Second-order perturbation theory made rigorous: a lower bound on the ⁵P energy of S¹²⁺

In S¹²⁺, N = 4 electrons move around a fixed nucleus of charge Z = 16. In atomic units their nonrelativistic Hamiltonian is H = Σ h_i + Σ 1/r_ij, with h = −½∇² − Z/r and the second sum over the 6 pairs. We bound E, the lowest energy with total spin S = 2, orbital angular momentum L = 1 and even parity, in the continuum and not just in a basis set. H conserves those and the z components of S and L, so we fix them all. States and levels of H always mean those of this sector. Working is shown rounded, but the final bounds have been verified in interval arithmetic from the exact integrals. Bounds on E are rounded outwards, and the windows between them come from the printed numbers. Some other working uses unrounded values, so its last digits may not match, and a number printed as zero may only be small.

Shells and pairs
The levels of h are −Z²/2n², which is −128 for the K shell (1s) and −32 for the L shell (2s and 2p). Call everything orthogonal to them external, or X. There h ≥ −Z²/18 = −14.22. All the spins are parallel, so the K shell holds at most one electron. The lowest occupation of the shells is KL³, with a one-electron energy of −(7/8)Z² = −224. Its only ⁵P term comes from the configuration 1s 2s 2p². Call it Φ. Here are the hydrogenic pair states ψ, with the mean number of pairs that Φ has in each. The last column is the squared norm of the part of ψ/r₁₂ in which both electrons are external.
pair | number | ⟨r₁₂⟩ | ⟨1/r₁₂⟩ | both external
1s2s ³S | 1 | 0.3913 | 3.007 | 0.253
1s2p ³P° | 2 | 0.3363 | 3.612 | 1.12
2s2p ³P° | 2 | 0.5566 | 2.125 | 0.408
2p² ³P | 1 | 0.4512 | 2.625 | 0.923

The upper bound
Summed over the pairs, the repulsion is 3.007 + 2·3.612 + 2·2.125 + 2.625 = 17.11, so the hydrogenic state has the energy −206.89. With Z − q in place of Z in its orbitals, it has −(7/8)(Z² − q²) + 1.069(Z − q). That is least at q = 0.611, and gives E ≤ −207.22. Hydrogenic orbitals with the separate charges 16 for 1s, 15.3 for 2s and 14.6 for 2p, made orthogonal in order of n, give E ≤ −207.48.

Floors under the other states
Bazley's inequality says that 1/r₁₂ ≥ Π(Π r₁₂ Π)⁻¹Π for any projector Π on pair states. For each pair we may choose Π according to where the other electrons are, since that commutes with everything that acts on the pair. Take Π to project on the KL or LL pair states, whichever makes the number of K electrons 1, and Π = 0 if neither does. The resulting Hamiltonian conserves the occupation of the shells. With one K electron, each pair within the K and L shells keeps a repulsion of 1/⟨r₁₂⟩. All other pairs keep nothing.

In KL²X, the K and L electrons must have spin 3/2. Of such terms, 1s 2s 2p ⁴P° keeps the least repulsion, 2.555 + 2.973 + 1.796 = 7.32. In the same way, each other occupation that occurs in the sector has a floor under its energy.
occupation | one-electron energy ≥ | lowest term | repulsion kept | floor
KL²X | −206.22 | 1s 2s 2p ⁴P° | 7.32 | −198.90
KLX² | −188.44 | 1s 2s ³S | 2.56 | −185.89
L³X | −110.22 | – | 0 | −110.22
L²X² | −92.44 | – | 0 | −92.44
Of the remaining occupations that symmetry doesn't rule out, KX³ has the lowest floor, −170.67.
Φ itself keeps a repulsion of 14.31, for an energy of −209.69. So far, then, E ≥ −209.69.

Treating Φ exactly
We needn't give up any repulsion in Φ. Let μ = ⟨Φ|H|Φ⟩ = −206.89, and let R = (H − μ)Φ be the residual. Divide the states orthogonal to Φ into parts, such that H is at least the operator that equals μ + g_c on part c, and let w_c be the squared norm of R in that part. For a state aΦ + Σ χ_c, completing the square in each χ_c gives
⟨H − μ + x⟩ ≥ x|a|² + Σ [2 Re(a⟨χ_c|R⟩) + (x + g_c)|χ_c|²] ≥ [x − Σ w_c/(x + g_c)]|a|².
So E ≥ μ − x whenever every x + g_c is positive and x ≥ Σ w_c/(x + g_c). This is the Feshbach–Schur, or Löwdin, bound. Each gap g_c is a floor less μ.

Since Φ is an eigenstate of Σ h_i, R is just the part of (Σ 1/r_ij)Φ that is orthogonal to Φ. Its weight in L²X² is 0.253 + 2·1.12 = 2.50. Its weight in KL²X can be estimated from the spherical mean Y(r) of the potential that an outer electron feels from the others. The external part of Y times its orbital has a squared norm of ⟨Y²⟩ less the part within K and L, which is 85.34 − 75.93 = 9.41 for 2s and 96.42 − 88.07 = 8.35 for 2p. That adds up to 26.1 over the outer electrons, and with exchange and the other moves it is 17.8. Its whole squared norm is the variance σ² = 22.4, and the lowest gap is g = 8.00. Temple's inequality would give x = σ²/g = 2.81. Our inequality with a single part needs x(x + 8.00) = 22.4, or x = 2.20. But not all of R lies at the lowest floor. With one part for each occupation, x = 1.90:
part | weight w | gap g | w/(x + g)
KL²X | 17.8 | 8.00 | 1.80
KLX² | 1.74 | 21.01 | 0.08
L³X | 0.428 | 96.67 | 0.00
L²X² | 2.50 | 114.5 | 0.02

Step 1
We can divide a part further by the hydrogenic shell n of its external electrons, counting the continuum as n = ∞. Beyond shell n, each has h ≥ −Z²/2(n + 1)². At each step we try separating the next shell wherever we can, as far as n = 4 for one external electron and n = 3 for two.

Fixing the angular momentum l of a lone external electron fixes the parity of the others and limits their L, which can rule out their lowest term. In each part of KL²X that isn't yet divided by l, we try separating the l with the most weight among those that would raise the floor.

The Hamiltonian H′ behind the floors discards D = H − H′ ≥ 0, whose mean in Φ is Δ = 17.11 − 14.31 = 2.79. With P = |Φ⟩⟨Φ|, our bound amounts to dropping (1 − P)D(1 − P). If we drop (1 − τP)D(1 − τP) instead, R is multiplied by τ, and Φ loses (1 − τ)²Δ. Writing s = Σ w_c/(x + g_c), the condition becomes x ≥ (1 − τ)²Δ + τ²s, which at the best τ is x ≥ sΔ/(s + Δ).

Of the five divisions that we try, we list the best two.
try | x falls by
separate n = 3 in KL²X | 0.40
separate l = 0 in KL²X | 0.03
use the discarded repulsion | 0.72
So we use the discarded repulsion. Then x = 1.18, with s = 2.04.

Step 2
try | x falls by
separate n = 3 in KL²X | 0.18
separate l = 0 in KL²X | 0.01
separate n = 3 in KLX² | 0.01
separate n = 3 in L³X | 0.00
separate n = 3 in L²X² | 0.00
So we separate n = 3 in KL²X. Then x = 1.00, with:
part | weight w | gap g | w/(x + g)
KL²X with n = 3 for X | 6.23 | 8.00 | 0.69
KL²X with n ≥ 4 for X | 11.5 | 14.22 | 0.76

Step 3
The floors don't need any repulsion in Φ. So where Π would put a pair's electron back in the L shell to make KL³, we can instead project on pairs with that electron in shell n = 3. The largest eigenvalue of r₁₂ is under 13.62/Z with a K partner and 16.81/Z with an L partner, so that shell's floor in KL²X rises by 16(1/13.62 + 2/16.81) = 3.08. But Φ then keeps no repulsion, so Δ grows to 17.11.

Of the six divisions that we try, we list the best three.
try | x falls by
separate l = 0 in KL²X with n = 3 for X | 0.01
separate n = 4 in KL²X | 0.04
separate n = 3 in KLX² | 0.01
let the n = 3 electron of KL²X feel the repulsion | −0.26
So we separate n = 4 in KL²X. Then x = 0.96, with:
part | weight w | gap g | w/(x + g)
KL²X with n = 4 for X | 1.75 | 14.22 | 0.12
KL²X with n ≥ 5 for X | 9.79 | 17.10 | 0.54

Step 4
Of the six divisions that we try, we list the best three.
try | x falls by
separate l = 0 in KL²X with n = 3 for X | 0.01
separate l = 0 in KL²X with n ≥ 5 for X | 0.00
separate n = 3 in KLX² | 0.01
let the n = 3 electron of KL²X feel the repulsion | −0.22
We keep a try only if it lowers x by at least 0.02, before rounding. Here none does, so we stop.

The proof
Take x = 0.96. The lowest gap of any state is 8.00, so every x + g_c is positive, and Σ w_c/(x + g_c) = 6.2317/8.9576 + 1.7474/15.180 + 9.7950/18.060 + 1.7387/21.966 + 0.42817/97.633 + 2.4965/115.41 = 1.458. With Δ = 2.794, that makes sΔ/(s + Δ) = 0.958 ≤ x. So E ≥ μ − 0.96, with μ ≥ −206.90.

Result
−207.86 ≤ E ≤ −207.48. The window of 0.38 is 2.2% of the hydrogenic state's repulsion, where Bazley's inequality alone left 2.21.